Γ₈⊗t₂ Jahn–Teller model: fourth level of a sector

An electronic quartet is coupled to three degenerate vibrations aᵢ through Hermitian 4×4 matrices with ΓᵢΓₖ + ΓₖΓᵢ = 2δᵢₖ. Their number of quanta, N = Σaᵢ†aᵢ, has no cut-off, and in units of one quantum
H = N + 0.8ΣᵢΓᵢ(aᵢ + aᵢ†).
Enclose the fourth-lowest eigenvalue E among the states that H connects to a state of one quantum that ΣΓᵢaᵢ annihilates.

Bounds are rounded outwards (lower ones down, upper ones up). Gaps come from the printed numbers.

With A = ΣΓᵢaᵢ, anticommutation gives AA† + A†A = 2N + 3. So repeated A† generates a chain from N = 1, along which A†A takes the values 0, 5, 2, 7, 4, …. In this chain d(n) = ⟨n|H|n⟩ and β(n) = ⟨n−1|H|n⟩², counting sites from 0.
d(2j) = 2j + 1, β(2j) = 0.64(2j).
d(2j+1) = 2j + 2, β(2j+1) = 0.64(2j+5).
Thus d = 1, 2, 3, 4, 5, 6, 7, 8, … and β = 0, 3.2, 1.28, 4.48, 2.56, 5.76, 3.84, 7.04, ….

For any weight q > 0, a link can lower the energy by at most qψ(n)² + (β/q)ψ(n−1)², by a completed square. So H ≥ diag R, with R(n) = d(n) − q(n) − β(n+1)/q(n+1) and q(0) = 0. For the tail, q(2j) = 0.32(2j) and q(2j+1) = 0.32(2j+5) give
R(2j) = 2j + 1 − 0.32(2j) − 2 = 1.36j − 1,
R(2j+1) = 2j + 2 − 0.32(2j+5) − 2 = 1.36j − 1.6.
Beyond site 11, R(n) ≥ R(13) = 6.56 ≥ x = 3.442, so there the pivots of H − x, eliminated inwards by p(n) = d(n) − x − β(n+1)/p(n+1), are at least q(n). From q(12) = 3.84, rounding down:
p(11): 8.558 − 7.68/3.84 → 6.558
p(10): 7.558 − 9.6/6.558 → 6.094
p(9): 6.558 − 6.4/6.094 → 5.507
p(8): 5.558 − 8.32/5.507 → 4.047
p(7): 4.558 − 5.12/4.047 → 3.292
p(6): 3.558 − 7.04/3.292 → 1.419
p(5): 2.558 − 3.84/1.419 → −0.149
p(4): 1.558 + 5.76/0.149 → 40.215
p(3): 0.558 − 2.56/40.215 → 0.494
p(2): −0.442 − 4.48/0.494 → −9.511
p(1): −1.442 + 1.28/9.511 → −1.308
p(0): −2.442 + 3.2/1.308 → 0.004
With three negative pivots, Sylvester's law of inertia allows at most three levels below x, so E ≥ 3.442.

Cutting the chain after site 11 can only raise each level (Ritz). At x = 3.445, rounding up:
p(11): 8.555 → 8.555
p(10): 7.555 − 9.6/8.555 → 6.433
p(9): 6.555 − 6.4/6.433 → 5.561
p(8): 5.555 − 8.32/5.561 → 4.059
p(7): 4.555 − 5.12/4.059 → 3.294
p(6): 3.555 − 7.04/3.294 → 1.418
p(5): 2.555 − 3.84/1.418 → −0.153
p(4): 1.555 + 5.76/0.153 → 39.203
p(3): 0.555 − 2.56/39.203 → 0.49
p(2): −0.445 − 4.48/0.49 → −9.587
p(1): −1.445 + 1.28/9.587 → −1.311
p(0): −2.445 + 3.2/1.311 → −0.004
Four are negative, so E < 3.445.

Likewise, with more digits and enough sites to converge, for levels 1 to 5:
level | uncoupled | lower | upper
1 | 1 | −0.5661 | −0.5660
2 | 2 | 0.9290 | 0.9291
3 | 3 | 2.4297 | 2.4298
4 | 4 | 3.4436 | 3.4437
5 | 5 | 4.2085 | 4.2086
Levels 4 and 5 stay at least 0.764 apart.

Levels 3 to 5 have the mean spacing D ≈ 0.889. Each row is a separate certificate, whose pivots keep more digits than the worked ones.
last site kept | lower (pivots) | upper (chain cut there) | gap/D | time
3 | 1.12 (tail) | 5.84 | 5.3 | 2 ms
5 | 2.48 (tail) | 3.70 | 1.4 | 3 ms
7 | 3.38 | 3.50 | 0.13 | 4 ms
9 | 3.437 | 3.448 | 0.012 | 4 ms
12 | 3.443627 | 3.443655 | 3.1e-5 | 4 ms
15 | 3.443641214 | 3.443641238 | 2.7e-8 | 3 ms
(tail): set by the least R further out.

The uncertified eigenvector's largest weights are 43% on site 1, 23% on site 0 and 11% on site 3, with ⟨N⟩ ≈ 3.14.